A lower bound worked in full for HPP⁺ with P1–P2–H at 90°, (4e, 4o)

The model geometry is linear, with these bond lengths in Å: P1–P2 1.87; P2–H 1.42. From there the angle P1–P2–H is set to 90°. H is the Coulomb Hamiltonian of 4 electrons in the 4 natural orbitals of a ¹A′ CASSCF/cc-pVDZ solution, with 13 inner orbitals (11 a′, 2 a″) kept full.

Orbitals (Cs labels; main atomic weights):
1 (a′): mixed; P2 3p 52%, P2 3s 21%
2 (a″): π(P1–P2); P1 3p 50%, P2 3p 48%
3 (a″): π*(P1–P2); P2 3p 51%, P1 3p 46%
4 (a′): mixed; P1 3p 62%, P2 3p 20%, non-valence 10%

With E_pq = Σ_σ a†_pσ a_qσ, and leaving out the constant energy of the nuclei and inner orbitals, H = Σ h_pq E_pq + ½ Σ (pq|rs)(E_pq E_rs − δ_qr E_ps). The integrals below, rounded to whole millihartrees (mEh), define this finite model, whose lower bounds say nothing about the continuum. Those not related to them by permutation symmetry are zero.
h₁₁ = −1730, h₂₂ = −1637, h₃₃ = −1429, h₄₄ = −1438, h₁₄ = −34, h₂₃ = 65
(11|11) = 405, (22|22) = 368, (33|33) = 369, (44|44) = 384, (11|22) = 326, (11|33) = 346, (11|44) = 359, (22|33) = 354, (22|44) = 331, (33|44) = 336
(12|12) = 19, (13|13) = 36, (14|14) = 101, (23|23) = 99, (24|24) = 12, (34|34) = 17
(11|14) = 51, (11|23) = −47, (12|13) = −12, (12|24) = −4, (12|34) = −14, (13|24) = −10, (13|34) = 5, (14|22) = −18, (14|23) = −69, (14|33) = 9, (14|44) = −16, (22|23) = 9, (23|33) = −11, (23|44) = 16, (24|34) = 5

Enclose its lowest singlet energy E by a trial state and a certificate short enough to check.

Energy bounds are rounded outwards (lower ones down, upper ones up), and floors on eigenvalues and the certificate's constant are rounded down. Gaps come from the printed energies.

The determinant Φ with occupations |2200⟩ has E₀ = 2h₁₁ + 2h₂₂ + (11|11) + (22|22) + 4(11|22) − 2(12|12) = −4695. These orthogonal functions have its spin:
E₃₂E₄₁Φ, with squared norm 4 and coupling to Φ −2(13|24) + 4(14|23) = −256
E₃₂²Φ/2, with coupling to Φ (23|23) = 99, lies −2h₂₂ + 2h₃₃ − (22|22) + (33|33) − 4(11|22) + 4(11|33) + 2(12|12) − 2(13|13) = 463 above it
E₄₁²Φ/2, with coupling to Φ (14|14) = 101
E₃₁²E₄₂²Φ/4, with coupling to Φ 0
E₃₁²Φ/2, with coupling to Φ (13|13) = 36
On Φ and these, H − E₀ has the lower triangle [0; −256, 2684; 99, −248, 463; 101, −248, 0, 597; 0, −256, 101, 99, 1024; 36, 48, 19, 17, 12, 518]. The coefficients 1, 0.07, −0.17, −0.14, 0.05, −0.06 give E ≤ −4695 − 53.3755/1.0742 ≤ −4744.68. Full CI, which is numerically exact, gives E ≤ −4747.532, so the correlation energy E₀ − E is 52.532 mEh.

On 4 electrons, H is a sum over pairs of K = (h + h′)/3 + v, where h and h′ act on the pair's two electrons and v is their repulsion. A singlet has on average 3 singlet and 3 triplet pairs. Each costs at least K's lowest eigenvalue for its spin (the D condition). The normalized pair 11 has 2×(−1730)/3 + 405 = −748.3, and 12 has (−1730 − 1637)/3 + 326 ± 19. Here are K's blocks, as rounded lower triangles, each with a floor on its eigenvalues that was proved by exact elimination.
Singlet 11, 14, 22, 23, 33, 44: [−748.3; 56.1, −596.0; 19.0, −5.7, −723.3; −17.0, −24.0, 43.4, −569.0; 36.0, 7.1, 99.0, 15.1, −583.7; 101.0, −38.7, 12.0, 7.1, 17.0, −574.7] ≥ −818.7
Singlet 12, 13, 24, 34: [−777.3; −37.3, −671.0; −33.3, −83.0, −682.0; −79.0, 2.7, 42.7, −602.7] ≥ −828.5
Triplet 12, 13, 24, 34: [−815.3; −13.3, −743.0; 25.3, 55.0, −706.0; 59.0, 7.3, 32.7, −636.7] ≥ −840.9
Triplet 14, 23: [−798.0; −4.0, −767.0] ≥ −798.6
So E ≥ −3×828.5 − 3×840.9 = −5008.2, a gap of 496% of the correlation energy.

Holes give the Q condition. The full shell has the Fock elements F₁₁ = −1730 + 405 + 2×326 − 19 + 2×346 − 36 + 2×359 − 101 = 581, F₂₂ = −1637 + 368 + 2×326 − 19 + 2×354 − 99 + 2×331 − 12 = 623, F₃₃ = −1429 + 369 + 2×346 − 36 + 2×354 − 99 + 2×336 − 17 = 860, F₄₄ = −1438 + 384 + 2×359 − 101 + 2×331 − 12 + 2×336 − 17 = 868, F₁₄ = −18 and F₂₃ = 8, and the energy tr(h + F) = −3302. Its 4 holes have −F for h and the same repulsion, and form 3 singlet and 3 triplet pairs.
Singlet 11, 14, 22, 23, 33, 44: [17.7; 80.6, −23.0; 19.0, −5.7, −47.3; −17.0, −24.0, 9.0, −41.3; 36.0, 7.1, 99.0, −19.3, −204.3; 101.0, −14.1, 12.0, 7.1, 17.0, −194.7] ≥ −256.6
Singlet 12, 13, 24, 34: [−56.3; −61.7, −98.3; −16.0, −83.0, −154.0; −79.0, 20.0, 18.3, −223.0] ≥ −256.3
Triplet 12, 13, 24, 34: [−94.3; −37.7, −170.3; 8.0, 55.0, −178.0; 59.0, −10.0, 8.3, −257.0] ≥ −276.5
Triplet 14, 23: [−225.0; −4.0, −239.3] ≥ −240.4
So E ≥ −3302 − 3×256.6 − 3×276.5 = −4901.3, a gap of 293%.

Subtracting squares first does better. Let γ_pq = ⟨E_pq⟩ and Γ_pq,rs = Σ_στ ⟨a†_pσ a†_qτ a_sτ a_rσ⟩ = Γ_qp,sr = Γ_rs,pq in a real state, so that ⟨H⟩ = Σ h_pq γ_pq + ½ Σ (pr|qs) Γ_pq,rs. ‖B‖² is ⟨B†B⟩ summed over any spin components, P†_pq = a†_p↑a†_q↓ + a†_q↑a†_p↓ (one term if p = q), and σ_pq = a†_p σ a_q with Pauli's matrices.
s₁ = ‖E₁₄ − 0.87E₂₃ + 0.31E₄₁ − 0.31E₃₂‖² = 0.0961γ₁₁ + 0.0961γ₂₂ + 0.7569γ₃₃ + γ₄₄ + 1.0961Γ₁₄,₄₁ + 0.853Γ₂₃,₃₂ + 0.62Γ₁₁,₄₄ − 1.1594Γ₁₂,₄₃ − 1.9322Γ₁₃,₄₂ + 0.5394Γ₂₂,₃₃
s₂ = ‖P†₁₁ + 0.43P†₁₄ + 0.17P†₄₄‖² = 1.3987 − 1.1849γ₁₁ − 0.2138γ₄₄ − 1.0062γ₁₄ + 0.5Γ₁₁,₁₁ + 0.1849Γ₁₄,₁₄ + 0.1849Γ₁₄,₄₁ + 0.01445Γ₄₄,₄₄ + 0.86Γ₁₁,₁₄ + 0.17Γ₁₁,₄₄ + 0.1462Γ₁₄,₄₄
s₃ = ‖P†₁₂ − 0.68P†₁₃ − 0.29P†₂₄ − 0.16P†₃₄‖² = 3.1442 − 1.4624γ₁₁ − 1.0841γ₂₂ − 0.488γ₃₃ − 0.1097γ₄₄ + 0.3624γ₁₄ + 1.2672γ₂₃ + Γ₁₂,₁₂ + Γ₁₂,₂₁ + 0.4624Γ₁₃,₁₃ + 0.4624Γ₁₃,₃₁ + 0.0841Γ₂₄,₂₄ + 0.0841Γ₂₄,₄₂ + 0.0256Γ₃₄,₃₄ + 0.0256Γ₃₄,₄₃ − 1.36Γ₁₂,₁₃ − 0.58Γ₁₂,₂₄ − 1.36Γ₁₂,₃₁ − 0.32Γ₁₂,₃₄ − 0.58Γ₁₂,₄₂ − 0.32Γ₁₂,₄₃ + 0.3944Γ₁₃,₂₄ + 0.2176Γ₁₃,₃₄ + 0.3944Γ₁₃,₄₂ + 0.2176Γ₁₃,₄₃ + 0.0928Γ₂₄,₃₄ + 0.0928Γ₂₄,₄₃
s₄ = ‖P†₂₂ + 0.28P†₂₃ + 0.17P†₃₃ + 0.06P†₁₄‖² = 1.1929 − 0.0036γ₁₁ − 1.0784γ₂₂ − 0.1073γ₃₃ − 0.0036γ₄₄ − 0.6552γ₂₃ + 0.0036Γ₁₄,₁₄ + 0.0036Γ₁₄,₄₁ + 0.5Γ₂₂,₂₂ + 0.0784Γ₂₃,₂₃ + 0.0784Γ₂₃,₃₂ + 0.01445Γ₃₃,₃₃ + 0.12Γ₁₄,₂₂ + 0.0336Γ₁₄,₂₃ + 0.0336Γ₁₄,₃₂ + 0.0204Γ₁₄,₃₃ + 0.56Γ₂₂,₂₃ + 0.17Γ₂₂,₃₃ + 0.0952Γ₂₃,₃₃
s₅ = ‖E₁₃ − 0.75E₂₄ + 0.47E₁₂ + 0.1E₃₁‖² = 0.01γ₁₁ + 0.2209γ₂₂ + γ₃₃ + 0.5625γ₄₄ + 0.94γ₂₃ + 0.2209Γ₁₂,₂₁ + 1.01Γ₁₃,₃₁ + 0.5625Γ₂₄,₄₂ + 0.094Γ₁₁,₂₃ + 0.2Γ₁₁,₃₃ + 0.94Γ₁₂,₃₁ − 0.15Γ₁₂,₃₄ − 0.705Γ₁₄,₂₂ − 1.5Γ₁₄,₃₂
s₆ = ‖σ₁₁ + 0.62σ₂₂ − 0.44σ₁₄‖² = 3γ₁₁ + 1.1532γ₂₂ + 0.5808γ₄₄ − 2.64γ₁₄ − 3Γ₁₁,₁₁ − 1.24Γ₁₂,₁₂ − 2.48Γ₁₂,₂₁ − 0.3872Γ₁₄,₁₄ − 0.1936Γ₁₄,₄₁ − 1.1532Γ₂₂,₂₂ + 2.64Γ₁₁,₁₄ + 1.0912Γ₁₂,₂₄ + 0.5456Γ₁₂,₄₂
s₇ = ‖P†₁₁ + 0.37P†₂₂ + 0.18P†₃₃ + 0.18P†₄₄‖² = 1.2017 − γ₁₁ − 0.1369γ₂₂ − 0.0324γ₃₃ − 0.0324γ₄₄ + 0.5Γ₁₁,₁₁ + 0.06845Γ₂₂,₂₂ + 0.0162Γ₃₃,₃₃ + 0.0162Γ₄₄,₄₄ + 0.37Γ₁₁,₂₂ + 0.18Γ₁₁,₃₃ + 0.18Γ₁₁,₄₄ + 0.0666Γ₂₂,₃₃ + 0.0666Γ₂₂,₄₄ + 0.0324Γ₃₃,₄₄
s₈ = ‖E₃₄ − 0.99E₂₁ − 0.79E₄₃ + 0.76E₁₂‖² = 0.9801γ₁₁ + 0.5776γ₂₂ + 0.6241γ₃₃ + γ₄₄ + 1.5577Γ₁₂,₂₁ + 1.6241Γ₃₄,₄₃ − 1.5048Γ₁₁,₂₂ − 3.1808Γ₁₃,₂₄ + 3.0842Γ₁₄,₂₃ − 1.58Γ₃₃,₄₄
s₉ = ‖E₂₃ + 0.35E₄₄ + 0.18E₃₂ − 0.16E₄₁‖² = 0.0256γ₁₁ + 0.0324γ₂₂ + γ₃₃ + 0.1225γ₄₄ − 0.112γ₁₄ + 0.0256Γ₁₄,₄₁ + 1.0324Γ₂₃,₃₂ + 0.1225Γ₄₄,₄₄ − 0.32Γ₁₂,₄₃ − 0.0576Γ₁₃,₄₂ − 0.112Γ₁₄,₄₄ + 0.36Γ₂₂,₃₃ + 0.826Γ₂₄,₃₄
s₁₀ = ‖P†₁₁ + 0.77P†₁₄ − 0.74P†₂₃‖² = 3.281 − 1.5929γ₁₁ − 0.5476γ₂₂ − 0.5476γ₃₃ − 0.5929γ₄₄ − 1.54γ₁₄ + 0.5Γ₁₁,₁₁ + 0.5929Γ₁₄,₁₄ + 0.5929Γ₁₄,₄₁ + 0.5476Γ₂₃,₂₃ + 0.5476Γ₂₃,₃₂ + 1.54Γ₁₁,₁₄ − 1.48Γ₁₁,₂₃ − 1.1396Γ₁₄,₂₃ − 1.1396Γ₁₄,₃₂

In ⟨H⟩ − 93.4s₁ − 62.2s₂ − 37s₃ − 99s₄ − 30s₅ − 14.5s₆ − 99s₇ − 13s₈ − 38s₉ − 19.5s₁₀, these coefficients change:
constant: −1.3987×62.2 − 3.1442×37 − 1.1929×99 − 1.2017×99 − 3.281×19.5 ≥ −504.38
γ₁₁: −1730 − 0.0961×93.4 + 1.1849×62.2 + 1.4624×37 + 0.0036×99 − 0.01×30 − 3×14.5 + 99 − 0.9801×13 − 0.0256×38 + 1.5929×19.5 ≈ −1538.26
γ₂₂: −1637 − 0.0961×93.4 + 1.0841×37 + 1.0784×99 − 0.2209×30 − 1.1532×14.5 + 0.1369×99 − 0.5776×13 − 0.0324×38 + 0.5476×19.5 ≈ −1506.96
γ₃₃: −1429 − 0.7569×93.4 + 0.488×37 + 0.1073×99 − 30 + 0.0324×99 − 0.6241×13 − 38 + 0.5476×19.5 ≈ −1533.24
γ₄₄: −1438 − 93.4 + 0.2138×62.2 + 0.1097×37 + 0.0036×99 − 0.5625×30 − 0.5808×14.5 + 0.0324×99 − 13 − 0.1225×38 + 0.5929×19.5 ≈ −1541.87
γ₁₄: −68 + 1.0062×62.2 − 0.3624×37 + 2.64×14.5 + 0.112×38 + 1.54×19.5 ≈ 53.74
γ₂₃: 130 − 1.2672×37 + 0.6552×99 − 0.94×30 ≈ 119.78
Γ₁₁,₁₁: 202.5 − 0.5×62.2 + 3×14.5 − 0.5×99 − 0.5×19.5 = 155.65
Γ₁₂,₁₂: 326 − 37 + 1.24×14.5 = 306.98
Γ₁₂,₂₁: 19 − 37 − 0.2209×30 + 2.48×14.5 − 1.5577×13 ≈ −8.92
Γ₁₃,₁₃: 346 − 0.4624×37 ≈ 328.89
Γ₁₃,₃₁: 36 − 0.4624×37 − 1.01×30 ≈ −11.41
Γ₁₄,₁₄: 359 − 0.1849×62.2 − 0.0036×99 + 0.3872×14.5 − 0.5929×19.5 ≈ 341.2
Γ₁₄,₄₁: 101 − 1.0961×93.4 − 0.1849×62.2 − 0.0036×99 + 0.1936×14.5 − 0.0256×38 − 0.5929×19.5 ≈ −22.96
Γ₂₂,₂₂: 184 − 0.5×99 + 1.1532×14.5 − 0.06845×99 ≈ 144.44
Γ₂₃,₂₃: 354 − 0.0784×99 − 0.5476×19.5 ≈ 335.56
Γ₂₃,₃₂: 99 − 0.853×93.4 − 0.0784×99 − 1.0324×38 − 0.5476×19.5 ≈ −38.34
Γ₂₄,₂₄: 331 − 0.0841×37 ≈ 327.89
Γ₂₄,₄₂: 12 − 0.0841×37 − 0.5625×30 ≈ −7.99
Γ₃₃,₃₃: 184.5 − 0.01445×99 − 0.0162×99 ≈ 181.47
Γ₃₄,₃₄: 336 − 0.0256×37 ≈ 335.05
Γ₃₄,₄₃: 17 − 0.0256×37 − 1.6241×13 ≈ −5.06
Γ₄₄,₄₄: 192 − 0.01445×62.2 − 0.0162×99 − 0.1225×38 ≈ 184.84
Γ₁₁,₁₄: 102 − 0.86×62.2 − 2.64×14.5 − 1.54×19.5 ≈ −19.8
Γ₁₁,₂₂: 19 − 0.37×99 + 1.5048×13 ≈ 1.93
Γ₁₁,₂₃: −24 − 0.094×30 + 1.48×19.5 = 2.04
Γ₁₁,₃₃: 36 − 0.2×30 − 0.18×99 = 12.18
Γ₁₁,₄₄: 101 − 0.62×93.4 − 0.17×62.2 − 0.18×99 ≈ 14.7
Γ₁₂,₁₃: −94 + 1.36×37 = −43.68
Γ₁₂,₂₄: −8 + 0.58×37 − 1.0912×14.5 ≈ −2.36
Γ₁₂,₃₁: −24 + 1.36×37 − 0.94×30 = −1.88
Γ₁₂,₃₄: −20 + 0.32×37 + 0.15×30 = −3.66
Γ₁₂,₄₂: −36 + 0.58×37 − 0.5456×14.5 ≈ −22.45
Γ₁₂,₄₃: −138 + 1.1594×93.4 + 0.32×37 + 0.32×38 ≈ −5.71
Γ₁₃,₂₄: −28 − 0.3944×37 + 3.1808×13 ≈ −1.24
Γ₁₃,₃₄: 10 − 0.2176×37 ≈ 1.95
Γ₁₃,₄₂: −138 + 1.9322×93.4 − 0.3944×37 + 0.0576×38 ≈ 30.06
Γ₁₃,₄₃: 18 − 0.2176×37 ≈ 9.95
Γ₁₄,₂₂: −8 − 0.12×99 + 0.705×30 = 1.27
Γ₁₄,₂₃: −28 − 0.0336×99 − 3.0842×13 + 1.1396×19.5 ≈ −49.2
Γ₁₄,₃₂: −20 − 0.0336×99 + 1.5×30 + 1.1396×19.5 ≈ 43.9
Γ₁₄,₃₃: 10 − 0.0204×99 ≈ 7.98
Γ₁₄,₄₄: −32 − 0.1462×62.2 + 0.112×38 ≈ −36.84
Γ₂₂,₂₃: 18 − 0.56×99 = −37.44
Γ₂₂,₃₃: 99 − 0.5394×93.4 − 0.17×99 − 0.0666×99 − 0.36×38 ≈ 11.52
Γ₂₂,₄₄: 12 − 0.0666×99 ≈ 5.41
Γ₂₃,₃₃: −22 − 0.0952×99 ≈ −31.42
Γ₂₄,₃₄: 32 − 0.0928×37 − 0.826×38 ≈ −2.82
Γ₂₄,₄₃: 10 − 0.0928×37 ≈ 6.57
Γ₃₃,₄₄: 17 − 0.0324×99 + 1.58×13 ≈ 34.33
Sharing each, unrounded, among its equal moments gives new integrals, and a new K.
Singlet 11, 14, 22, 23, 33, 44: [−714.21; −1.33, −708.47; 1.93, 0.90, −715.75; 1.44, −2.65, 1.76, −716.18; 12.18, 5.64, 11.52, 6.01, −659.23; 14.70, −13.38, 5.41, 7.07, 34.33, −658.23] ≥ −718.48
Singlet 12, 13, 24, 34: [−717.01; −2.82, −706.35; −3.45, 14.41, −696.37; −4.69, 14.91, 21.84, −695.05] ≥ −718.46
Triplet 12, 13, 24, 34: [−699.18; −0.94, −683.54; 1.09, −15.65, −680.40; 1.03, −12.96, 15.27, −684.92] ≥ −699.26
Triplet 14, 23: [−662.55; −46.55, −639.50] ≥ −698.99
So E ≥ −504.38 − 3×718.48 − 3×699.26 = −4757.60, a gap of 19%, and with the short trial state −4757.60 ≤ E ≤ −4744.68.

What each square buys, with the weights optimized afresh each time:
square | E ≥ with those up to it | E ≥ with all but it
s₁ | −4936.1 | −4889.8
s₂ | −4888.7 | −4789.0
s₃ | −4841.7 | −4821.1
s₄ | −4830.2 | −4804.7
s₅ | −4807.7 | −4789.5
s₆ | −4789.9 | −4797.3
s₇ | −4773.2 | −4785.0
s₈ | −4769.2 | −4769.3
s₉ | −4767.1 | −4768.9
s₁₀ | −4756.7 | −4767.1

A semidefinite program over all squares of aa, a†a† and a†a (DQG) certifies −4750.75 (a gap of 6.1%, in 0.02 s). Adding T1 and T2′, the sums of two squares of cubic operators whose three-electron terms cancel, gives −4747.797 (a gap of 0.50%, in 0.05 s).